Making a bootstrap see the offset charge of a loop of four Josephson junctions

Superconducting islands 1, 2 and 3 and the ground, 0, are joined by the junctions 1–0, 1–2, 2–3 (area 0.5, flux phase π) and 3–0. A junction of the default area, 1, has capacitance C and Josephson energy 0.5, in units of e²/2C. A further capacitance C joins 1–2. H = 4(n − g)ᵀc⁻¹(n − g) + V, where c is the capacitance matrix in units of C, nⱼ = −i ∂/∂φⱼ counts Cooper pairs, with no cut-off, the offset charges are g = (0.2, 0.5, 0.5), and
  V = −0.5 cos φ₁ − 0.5 cos φ₃ − 0.5 cos(φ₁ − φ₂) + 0.25 cos(φ₂ − φ₃).
Bound the ground energy E₀.

Bounds, including those on the charging energy, ε and the shift, are rounded outwards (lower ones down, upper ones up). Gaps and percentages come from the printed numbers.

Here c = [3, −2, 0; −2, 2.5, −0.5; 0, −0.5, 1.5], so the charging energy at g = 0 is (28n₁² + 48n₁n₂ + 16n₁n₃ + 36n₂² + 24n₂n₃ + 28n₃²)/9. With the offsets it is (700n₁² + 1200n₁n₂ + 400n₁n₃ + 900n₂² + 600n₂n₃ + 700n₃² − 1080n₁ − 1440n₂ − 1080n₃ + 738)/225. With uⱼ = exp(iφⱼ), n − g has the same commutators as n, so squares alone can't prove more than the ground energy at g = 0. But charges are integers, which makes each of these products P nonnegative:
  n₁(n₁ − 1), n₂(n₂ − 1), n₃(n₃ − 1), (n₁ + n₂)(n₁ + n₂ − 1), (n₁ + n₃)(n₁ + n₃ − 1), (n₂ + n₃ − 1)(n₂ + n₃ − 2), (n₁ − n₃)(n₁ − n₃ + 1), (n₁ − n₂)(n₁ − n₂ + 1), (n₂ − n₃)(n₂ − n₃ − 1), (n₁ + n₂ + n₃ − 1)(n₁ + n₂ + n₃ − 2)

Subtracting
  0.8n₂(n₂ − 1) + 2n₃(n₃ − 1) + 0.7(n₁ + n₂)(n₁ + n₂ − 1)
leaves the charging energy (1085n₁² + 1770n₁n₂ + 800n₁n₃ + 1125n₂² + 1200n₂n₃ + 500n₃² − 1845n₁ − 2205n₂ − 1260n₃ + 1476)/450, which is at least 0.8252 for all real n. Its offset can only raise the energy, so E₀ ≥ 0.8252 + min ε, where ε is the local energy of any exp F under (217n₁² + 354n₁n₂ + 160n₁n₃ + 225n₂² + 240n₂n₃ + 100n₃²)/90 + V. Take
  F = 0.17 cos φ₁ + 0.28 cos φ₃ + 0.32 cos(φ₁ − φ₂) − 0.13 cos(φ₂ − φ₃)
  ∂₁F = −0.17 sin φ₁ − 0.32 sin(φ₁ − φ₂)
  ∂₂F = 0.32 sin(φ₁ − φ₂) + 0.13 sin(φ₂ − φ₃)
  ∂₃F = −0.28 sin φ₃ − 0.13 sin(φ₂ − φ₃)
  ε = (−245590 − 162200 cos φ₁ − 58080 cos φ₂ − 340000 cos φ₃ + 62713 cos 2φ₁ + 76160 cos(φ₁ + φ₃) − 69504 cos(φ₁ − φ₃) − 336800 cos(φ₁ − φ₂) + 229000 cos(φ₂ − φ₃) + 78400 cos 2φ₃ + 43520 cos(2φ₁ − φ₂) − 42874 cos(φ₁ + φ₂ − φ₃) − 28806 cos(φ₁ − φ₂ + φ₃) + 71680 cos(φ₁ − φ₂ − φ₃) + 14560 cos(φ₂ − 2φ₃) + 90112 cos(2φ₁ − 2φ₂) − 6656 cos(φ₁ − 2φ₂ + φ₃) + 14365 cos(2φ₂ − 2φ₃))/1800000
A sum of squares proves ε ≥ −0.49, so E₀ ≥ 0.3352. On the charge states (−1, 1, 0), (0, 0, 1), (0, 1, 0), (0, 1, 1), (1, 0, 0), (1, 0, 1),
  H = [778/225, 0, −0.25, 0, 0, 0; 0, 358/225, 0.125, 0, 0, −0.25; −0.25, 0.125, 0.88, −0.25, −0.25, 0; 0, 0, −0.25, 418/225, 0, −0.25; 0, 0, −0.25, 0, 358/225, −0.25; 0, −0.25, 0, −0.25, −0.25, 1.68],
and the vector (0.09, −0.11, 1, 0.24, 0.31, 0.11) gives E₀ ≤ 0.705.

Level L imposes ⟨O†O⟩ ≥ 0 on products of up to L of V's exponentials, or up to L − 1 and one charge, and ⟨O†PO⟩ ≥ 0 on products of up to L − 1. The duals are checked exactly. The gap is the distance to the best upper bound, relative to the shift E₀(g) − E₀(0) ≈ 0.806.

L | free moments | lower bound without P | with P | gap | seconds
1 | 38 | −0.27 | 0.40 | 0.31 | 0.06
2 | 340 | −0.1539 | 0.6474 | 0.0077 | 9

A trial state with all |nⱼ| ≤ 9 gives E₀ ≤ 0.6536. At g = 0, the last bound without P and a similar trial state put E₀(0) in [−0.1539, −0.1524], so the shift lies in [0.7998, 0.8075].

kept at level 2 (selected cases) | lower bound | part of the full gain
no P | −0.1539 | 0%
only ⟨P⟩ ≥ 0 | 0.5474 | 87.5%
only single islands' P | 0.5445 | 87.2%
only P = n₁(n₁ − 1) | −0.1089 | 5.6%
only P = n₂(n₂ − 1) | 0.0802 | 29.2%
only P = n₃(n₃ − 1) | 0.3608 | 64.2%
only P = (n₁ + n₂)(n₁ + n₂ − 1) | 0.0716 | 28.1%
only P = (n₁ + n₃)(n₁ + n₃ − 1) | −0.0856 | 8.5%
only P = (n₂ + n₃ − 1)(n₂ + n₃ − 2) | −0.1539 | 0%
only P = (n₁ + n₂ + n₃ − 1)(n₁ + n₂ + n₃ − 2) | −0.0796 | 9.3%
everything | 0.6474 | 100%

The last optimum without P has ⟨n⟩ = g, and its least ⟨P⟩ is ⟨n₃(n₃ − 1)⟩ = −0.24, which no integer charge allows.

As the first offset varies:

g₁ | E₀, from level 2 and a trial state
0 | [0.817, 0.832]
0.1 | [0.7338, 0.7415]
0.3 | [0.6048, 0.6114]
0.4 | [0.5993, 0.6093]